Delsarte–Yudin bounds for 52 pure states on ℂP³ with the inverse-cube repulsion 1/r³

N = 52 pure states of a system with 4 levels act as classical particles. Unit vectors x and y have the distance r = √(1 − |⟨x,y⟩|²). The energy E sums 1/r³ over all 1326 pairs, and E₀ is its minimum.

Bounds are rounded outwards (lower ones down, upper ones up). Gaps come from the printed bounds, and shares of the gap are rounded so that they add up.

With t = |⟨x,y⟩|², a pair has f(t) = 1/(1 − t)^(3/2). The zonal polynomials of ℂP³ are P₁ = (4t − 1)/3, P₂ = (15t² − 10t + 1)/6, P₃ = (56t³ − 63t² + 18t − 1)/10, P₄ = (210t⁴ − 336t³ + 168t² − 28t + 1)/15, … By the addition theorem, each structure factor S_k = 1 + (1/26) Σ_pairs P_k(t) is a sum of squares. For h = Σ c_k P_k,
E = 1352 c₀ − 26 h(1) + Σ_pairs (f − h) + 26 Σ_(k≥1) c_k S_k,
so E₀ ≥ 1352 c₀ − 26 h(1) if h ≤ f and c₁, c₂, … ≥ 0.

Where should h touch f? The uniform moments are ⟨t^j⟩ = 1/4, 1/10, 1/20, 1/35, … If S₁ to S_m vanished, a particle's 51 partners would have Σ t^j = 52⟨t^j⟩ − 1 = 12, 21/5, 8/5, 17/35, … up to j = m. Rule m, the Gauss or Radau quadrature for these sums, puts w partners at each root t of a polynomial. As f's derivatives are nonnegative, its Hermite interpolant there is an h ≤ f. Each has c_k ≥ 0, and proves E₀ ≥ 26 Σ w f. The last column is the rule's own 1 + Σ w P_(m+1)(t), which no real configuration can make negative. All entries are calculated from the unrounded t and w.
m | polynomial | t (w) | f(t) | lower bound | S_(m+1)
1 | 17t − 4 | 4/17 (51) | 1.495 | 1982 | −3.4
2 | t(20t − 7) | 0 (16.71), 7/20 (34.29) | 1.000, 1.908 | 2135.6 | −0.73
3 | 45t² − 20t + 1 | 0.057 (23.48), 0.387 (27.52) | 1.093, 2.084 | 2158.10 | 1.8
At m = 4, the rule has a root outside (0, 1). Rule 3 has S₅ = 1.3, S₆ = 0.18, S₇ = 1.4, S₈ = 1.0, S₉ = 0.91, and nothing negative up to k = 16, so by duality those degrees add nothing.

For an explicit h of degree 3, round the nodes to 0.05, 0.05, 0.4, 0.4 (doubled where h is tangent). Calculated unrounded and shown to 5 decimals, f's divided differences are
order 0: 1.07998, 1.07998, 2.15166, 2.15166
order 1: 1.70523, 3.06194, 5.37914
order 2: 3.87633, 6.62057
order 3: 7.84068
h = 1.07998 + 1.70523(t − 0.05) + 3.87633(t − 0.05)² + 7.84068(t − 0.05)²(t − 0.4)
= 0.99657 + 1.65082t − 0.04401t² + 7.84068t³
= 1.7969 + 3.73633 P₁ + 3.5107 P₂ + 1.40012 P₃.
Here f − h = (t − 0.05)²(t − 0.4)² f⁽⁴⁾(ξ)/24 ≥ 0, h(1) = 10.4441 and E₀ ≥ 2157.8.

The best of 1000 numerical descents has, numerically, 52 inequivalent sites, with t from 6×10⁻⁵ to 0.492. Its verified energy gives 2158.10 ≤ E₀ ≤ 2163.37. Random positions average 2652.0, so the correlation energy (the amount that the upper bound saves) is 488.6. Relative to the correlation energy, the gap is 37% at degree 1, 5.7% at 2 and 1.1% at 3.

Of the remaining gap of 5.27, Σ (f − h) supplies 80.9% (all shares are uncertified, and from unrounded values). Here the trial's pairs are assigned to the relaxed optimum's nearest shell in t:
r | partners, relaxed | partners, trial | share of gap
0.783 | 27.5 | 27.81 | 54.9%
0.971 | 23.5 | 23.19 | 26.0%
The S_k supply 19.1%. Forbidding P_k at degree 3 adds the last column to the relative gap. A 0 means zero within the solvers' tolerance.
k | c_k | relaxed S_k | trial S_k | share of gap | loss
1 | 3.70 | 0 | 3.0×10⁻⁵ | 0.1% | 146%
2 | 3.43 | 0 | 0.0011 | 1.9% | 36%
3 | 1.36 | 0 | 0.026 | 17.1% | 4.6%

No slack term can exceed the gap, so a ground state has every r ≥ 0.44 (by interval bounds on the last f − h; the trial's least is 0.713) and S₁ ≤ 5.27/(26c₁) ≤ 0.055.